Cutting a C₁₆H₁₂ hydrocarbon with three hexagons into fragments: lower bounds in the Hubbard model

The molecule is C₁₆H₁₂, with the SMILES C=C1C=CC2=C3C=CC=CC3=CC(=C)C2=C1. Its 16 carbons, numbered in that order, have one π orbital each, and the 18 bonds are 1–2–…–14, 15–16, 2–16, 5–15, 6–11 and 13–15. The Hamiltonian is H = −t Σ hᵢⱼ + U Σ nᵢ↑nᵢ↓, where hᵢⱼ = Σσ (c†ᵢσ cⱼσ + h.c.) hops along a bond. Here t = 1 and U = 8, so energies are in units of t.

We bound E₀, the lowest energy of this finite lattice model with 16 π electrons, using interacting pieces of at most six atoms.

Bounds are rounded outwards (lower ones down, upper ones up). Gaps and percentages come from the printed numbers.

From above, the best determinant found, which breaks spin symmetry with |n↑ − n↓| up to 0.97, gives −4.401 and a matrix-product state of bond dimension 200 gives E₀ ≤ −5.645, with a hopping energy of −10.7. For a lower bound, put xᵢ = nᵢ − 1 and qᵢ = xᵢ²/2. Since Σxᵢ = 0, the on-site terms equal 8Σqᵢ. If H is cut into pieces, E₀ is at least the sum of their lowest eigenvalues, each taken over all electron numbers N and spins S (Anderson's bound).

Start with the hexagons with linking pieces. A linking piece is a bond that those rings miss, with its neighbours if that makes at most six. Each term is shared equally among those of the five pieces that contain it.

piece | how many | N, S | energy ≥
−h₁₂ − (1/2)(h₂₃ + h₂,₁₆) + 8q₁ + 4(q₂ + q₃ + q₁₆) | 1 | 4, 1 | −0.768
−(1/2)(h₂₃ + h₂,₁₆ + h₅,₁₅) − (h₃₄ + h₄₅ + h₁₅,₁₆) + 4(q₂ + q₃ + q₅ + q₁₆) + 8q₄ + (8/3)q₁₅ | 1 | 6, 0 | −2.230
−(h₅₆ + h₁₁,₁₂) − (1/2)(h₅,₁₅ + h₆,₁₁ + h₁₂,₁₃ + h₁₃,₁₅) + 4(q₅ + q₆ + q₁₁ + q₁₂ + q₁₃) + (8/3)q₁₅ | 1 | 6, 0 | −2.172
−(h₆₇ + h₇₈ + h₈₉ + h₉,₁₀ + h₁₀,₁₁) − (1/2)h₆,₁₁ + 4(q₆ + q₁₁) + 8(q₇ + q₈ + q₉ + q₁₀) | 1 | 6, 0 | −2.133
−(1/2)(h₁₂,₁₃ + h₁₃,₁₅) − h₁₃,₁₄ + 4(q₁₂ + q₁₃) + 8q₁₄ + (8/3)q₁₅ | 1 | 4, 1 | −0.787

So E₀ ≥ −0.768 − 2.230 − 2.172 − 2.133 − 0.787 = −8.090. The pieces' ground states disagree: ⟨h₁₃,₁₅⟩ is 0.50 in {12, 13, 14, 15} but 1.01 in {5, 6, 11, 12, 13, 15} (the trial state has 0.46), and ⟨q₁₆⟩ is 0.012 in {1, 2, 3, 16} but 0.097 in {2, 3, 4, 5, 15, 16} (the trial state has 0.036). Moving a little of a term to the piece where it contributes the higher energy raises the sum.

The next table tunes the shares, then adds a free-electron piece that spans the whole graph (its minimum is −Σ|one-electron levels|), and then lets overlapping pieces trade terms Sᵢ·Sⱼ, xᵢxⱼ and longer hops that cancel in the sum. A piece that lies inside a larger one is dropped.

pieces | how many | atoms in each | equal | tuned | free piece | trades | gap/hopping energy | seconds
bonds | 18 | 2 | −16.43 | −16.17 | −14.61 | −14.61 | 84% | 3.3
stars (an atom and its neighbours) | 14 | 3–4 | −9.05 | −7.05 | −7.05 | −6.99 | 13% | 5.1
connected triples | 26 | 3 | −10.20 | −8.62 | −8.62 | −8.53 | 27% | 11
hexagons with linking pieces | 5 | 4–6 | −8.09 | −7.27 | −7.27 | −7.18 | 14% | 13
connected sets of four | 42 | 4 | −9.79 | −6.84 | −6.84 | −6.58 | 8.7% | 88
bonds with all their neighbours | 16 | 4–6 | −8.53 | −6.44 | −6.44 | −6.26 | 5.7% | 67

For the bonds with all their neighbours, the three steps remove 72%, 0% and 6% of the equal shares' gap. The stars end above the hexagons with linking pieces, although the latter have up to six atoms.

Here is a whole certificate on the stars, with the shares from the column “tuned” rounded. A piece's slack is its mean in the trial state less its bound.

piece | copies | N, S | energy ≥ | slack
−h₁₂ − 0.6h₂₃ − 0.7h₂,₁₆ + 8q₁ + 8.2q₂ − 0.1q₃ + 1.5q₁₆ | 1 | 4, 1 | −0.828 | 0.092
−0.4h₂₃ − 0.5h₃₄ − 0.1q₂ + 6.7q₃ + 1.1q₄ | 1 | 2, 0 or 4, 0 | −0.363 | 0.081
−0.3(h₂,₁₆ + h₁₅,₁₆) − 0.1q₂ + 0.4q₁₅ + 4.4q₁₆ | 1 | 2, 0 or 4, 0 | −0.263 | 0.078
−0.5h₃₄ − 0.4h₄₅ + 1.4q₃ + 5.7q₄ − 0.1q₅ | 1 | 2, 0 or 4, 0 | −0.389 | 0.071
−0.6h₄₅ − 0.5(h₅₆ + h₅,₁₅) + 1.2q₄ + 7.4q₅ + 0.3q₆ + 0.2q₁₅ | 1 | 4, 1 | −0.628 | 0.182
−0.5(h₅₆ + h₆,₁₁) − 0.7h₆₇ + 0.4q₅ + 7.9q₆ + 1.5q₇ − 0.1q₁₁ | 1 | 4, 1 | −0.674 | 0.186
−0.5h₅,₁₅ − 0.4h₁₃,₁₅ − 0.7h₁₅,₁₆ + 0.3q₅ − 0.1q₁₃ + 7.5q₁₅ + 2.1q₁₆ | 1 | 3, 1/2 or 5, 1/2 | −0.628 | 0.154
−0.3h₆₇ − 0.4h₇₈ − 0.1q₆ + 5.1q₇ + 0.9q₈ | 1 | 2, 0 or 4, 0 | −0.302 | 0.077
−0.5h₆,₁₁ − 0.7(h₁₀,₁₁ + h₁₁,₁₂) − 0.1q₆ + 1.3q₁₀ + 8.3q₁₁ + 2.1q₁₂ | 1 | 3, 1/2 or 5, 1/2 | −0.722 | 0.168
−0.6h₇₈ − 0.5h₈₉ + 1.4q₇ + 7.2q₈ − 0.1q₉ | 1 | 3, 1/2 | −0.472 | 0.086
−0.5h₈₉ − 0.6h₉,₁₀ − 0.1q₈ + 7.2q₉ + 1.5q₁₀ | 1 | 3, 1/2 | −0.467 | 0.080
−0.4h₉,₁₀ − 0.3h₁₀,₁₁ + 0.9q₉ + 5.2q₁₀ − 0.1q₁₁ | 1 | 2, 0 or 4, 0 | −0.298 | 0.078
−0.3(h₁₁,₁₂ + h₁₂,₁₃) − 0.1q₁₁ + 4.4q₁₂ + 0.4q₁₃ | 1 | 2, 0 or 4, 0 | −0.263 | 0.084
−0.7h₁₂,₁₃ − h₁₃,₁₄ − 0.6h₁₃,₁₅ + 1.5q₁₂ + 7.7q₁₃ + 8q₁₄ − 0.1q₁₅ | 1 | 4, 1 | −0.861 | 0.098

So E₀ ≥ −0.828 − 0.363 − 0.263 − 0.389 − 0.628 − 0.674 − 0.628 − 0.302 − 0.722 − 0.472 − 0.467 − 0.298 − 0.263 − 0.861 = −7.158. The slacks add up to 1.515, which is this certificate's gap up to rounding, and 12% of that lies in the piece on {5, 6, 7, 11}. The best entry in the table of all the cuts gives −6.26 ≤ E₀ ≤ −5.645.